Sums of squares for a spin-½ chain with XX and Z terms

Each site n ∈ ℤ has a spin ½, with Pauli matrices Xₙ, Yₙ, Zₙ, and

H = Σₙ [−XₙXₙ₊₁ + 2 Zₙ].

Bound the ground-state energy per site, e, by writing H as a constant plus squares.

Bounds are rounded outwards (lower ones down, upper ones up), but values after ≈ are rounded to the nearest. Gaps come from the printed numbers, unless stated otherwise.

Term by term, e ≥ −3. Anticommuting terms do better: (−X₁X₂ + 2Z₁)² = 5, so e ≥ −√5 ≥ −2.237.

A square A†A has a nonnegative mean, and a Pauli string's lies in [−1, 1]. Write ≃ for equality once summed over translates.
A = 8 + 7Z₂ − 2X₁X₂ − 2X₂X₃ has A†A = 121 + 112Z₂ − 32X₁X₂ − 32X₂X₃ + 8X₁X₃ ≃ 121 + 112Z₁ − 64X₁X₂ + 8X₁X₃.
B = 2 + 2X₂X₃ − 8X₁X₃ + 7iY₁X₃ has B†B = 121 + 112Z₁ − 32X₁X₂ + 8X₂X₃ − 32X₁X₃ ≃ 121 + 112Z₁ − 24X₁X₂ − 32X₁X₃.
The summand of H is then ≃ (1/70) A†A + (1/280) B†B − 121/56, so e ≥ −121/56 ≈ −2.1607.

Matrix-product states of bond dimension χ give e ≤ −2.127051 (χ = 2) and −2.127088 (χ = 4 to 32). From its unrounded means, the best has ⟨A†A⟩ = 0.60 and ⟨B†B⟩ = 7.02. With their weights these contribute 0.0086 + 0.0251 = 0.0337, which up to rounding is its excess over −121/56. The best product state found has −2.000000, which puts the correlation energy at about 0.127088. Gaps to −2.127088 below are fractions of that.

A semidefinite program finds the best squares built from all strings, of limited length, in a window of sites, with leftover terms of H bounded by their size:

most factors | most sites spanned | window | strings | e ≥ | gap | time
1 | 1 | 4 | 13 | −2.141 | 11% | 0.02 s
1 | 1 | 12 | 37 | −2.1316 | 3.6% | 0.03 s
2 | 2 | 4 | 40 | −2.1358 | 6.9% | 0.03 s
2 | 2 | 10 | 112 | −2.12722 | 0.10% | 0.1 s
2 | 3 | 6 | 100 | −2.1283 | 0.95% | 0.1 s
3 | 3 | 4 | 112 | −2.1358 | 6.9% | 0.07 s
3 | 3 | 6 | 208 | −2.1283 | 0.95% | 0.7 s
2 | 3 | 10 | 184 | −2.127125 | 0.029% | 0.7 s
3 | 3 | 8 | 304 | −2.12728 | 0.15% | 4 s
3 | 4 | 6 | 397 | −2.1283 | 0.95% | 3 s

So −2.127125 ≤ e ≤ −2.127088. The lower bound comes from the row (2, 3, 10), by a separate certificate that is not printed. The row (2, 3, 10) falls from −2.127125 to −2.127175 when the squares may not use Yₙ anywhere and −2.127160 without Xₙ. Dropping XₙXₙ₊₁, YₙZₙ₊₁, ZₙYₙ₊₁, XₙZₙ₊₁, ZₙXₙ₊₁ or XₙYₙ₊₁ alone widens its unrounded gap by under 9%. Other strings, which it uses no more than these, were not tested.

uncertified mean | best row's optimum | trial state
XₙXₙ₊₁ | 0.259 | 0.259
Zₙ | −0.934 | −0.934
XₙXₙ₊₂ | 0.099 | 0.098